Cutting an 11-site piece of the triangular lattice into fragments: lower bounds in the Hubbard model

The sites, with one orbital each, lie on a triangular grid:

 1   2       3   4
   5   6       7   8
         9  10
      11

The 14 nearest-neighbour bonds are 1–2, 3–4, 5–6, 7–8, 9–10, 1–5, 2–5, 2–6, 3–7, 4–7, 4–8, 6–9, 7–10 and 9–11. The Hamiltonian is H = −t Σ hᵢⱼ + U Σ nᵢ↑nᵢ↓, where hᵢⱼ = Σσ (c†ᵢσ cⱼσ + h.c.) hops along a bond. Here t = 1 and U = 8, so energies are in units of t.

We bound E₀, the lowest energy of this finite lattice model with 11 electrons, using interacting pieces of at most six sites.

Bounds are rounded outwards (lower ones down, upper ones up, after a tiny safety margin that can shift even round values). Gaps and percentages come from the printed numbers.

From above, the best determinant found gives −2.934 and a Lanczos vector of spin 1/2 over 213,444 determinants gives E₀ ≤ −3.778, with a hopping energy of −6.97. For a lower bound, put xᵢ = nᵢ − 1 and qᵢ = xᵢ²/2. Since Σxᵢ = 0, the on-site terms equal 8Σqᵢ, and any multiple μΣxᵢ can be subtracted. If H is cut into pieces, E₀ is at least the sum of their lowest eigenvalues, each taken over all electron numbers N and spins S (Anderson's bound).

Start with the bonds. Each term is shared equally among those of the 14 pieces that contain it. Here μ = 0. Like pieces share a row.

piece | how many | N, S | energy ≥
−h₁₂ + 4q₁ + (8/3)q₂ | 5 | 2, 0 | −0.93675
−h₂₅ + (8/3)(q₂ + q₅) | 4 | 2, 0 | −1.07037
−h₃₇ + 4q₃ + 2q₇ | 3 | 2, 0 | −1.00001
−h₄₇ + (8/3)q₄ + 2q₇ | 1 | 2, 0 | −1.14875
−h₉,₁₁ + (8/3)q₉ + 8q₁₁ | 1 | 2, 0 | −0.66667

So E₀ ≥ −5×0.93675 − 4×1.07037 − 3×1.00001 − 1.14875 − 0.66667 = −13.78068. The pieces' ground states disagree: ⟨q₉⟩ is 0.050 in {9, 11} but 0.111 in {6, 9} (the symmetry-averaged trial state has 0.048). Moving a little of a term to the piece where it contributes the higher energy raises the sum.

The next table tunes the shares, then adds a free-electron piece that spans the whole graph (its minimum is −Σ|one-electron levels|), and then lets overlapping pieces trade terms Sᵢ·Sⱼ, xᵢxⱼ and longer hops that cancel in the sum. Each entry has its own tuned μ. A piece that lies inside a larger one is dropped.

pieces | how many | sites in each | equal | tuned | free piece | trades | gap/hopping energy | seconds
bonds | 14 | 2 | −13.781 | −13.610 | −10.356 | −10.356 | 94% | 0.8
stars (a site and its neighbours) | 5 | 3–5 | −4.909 | −4.141 | −4.141 | −4.038 | 3.7% | 1.6
connected triples | 17 | 3 | −7.280 | −5.659 | −5.659 | −5.526 | 25% | 2.5
connected sets of four | 18 | 4 | −7.045 | −4.305 | −4.305 | −4.119 | 4.9% | 5.1
bonds with all their neighbours | 4 | 5–6 | −4.627 | −3.877 | −3.877 | −3.854 | 1.1% | 12

For the bonds with all their neighbours, the three steps remove 88%, 0% and 3% of the equal shares' gap.

Here is a whole certificate on the bonds with all their neighbours, with the shares from the column “tuned” rounded. Here μ = 0. A piece's slack is its mean in the trial state less its bound.

piece | copies | N, S | energy ≥ | slack
−(h₁₂ + h₁₅ + h₂₅ + h₂₆ + h₅₆) − 0.5h₆₉ + 8(q₁ + q₂ + q₅) + 7.82q₆ − 0.07q₉ − 0.01x₆ | 1 | 6, 0 | −1.447 | 0.016
0.01(q₆ + q₉ + q₁₁) | 1 | 3, 1/2 or 3, 3/2 | −0.001 | 0.002
−(h₃₄ + h₃₇ + h₄₇ + h₄₈ + h₇₈) − 0.8h₇,₁₀ − 0.22h₉,₁₀ + 8(q₃ + q₄ + q₈) + 8.09q₇ − 0.09q₉ + 4.18q₁₀ + 0.07x₁₀ | 1 | 5, 1/2 | −1.618 | 0.035
−0.5h₆₉ − 0.2h₇,₁₀ − 0.78h₉,₁₀ − h₉,₁₁ + 0.17q₆ − 0.09q₇ + 8.15q₉ + 3.82q₁₀ + 7.99q₁₁ + 0.01x₆ − 0.07x₁₀ | 1 | 5, 1/2 | −0.821 | 0.055

So E₀ ≥ −1.447 − 0.001 − 1.618 − 0.821 = −3.887. The slacks add up to 0.108, which is this certificate's gap up to rounding, and 51% of that lies in the piece on {6, 7, 9, 10, 11}. The best entry in the table of all the cuts gives −3.854 ≤ E₀ ≤ −3.778.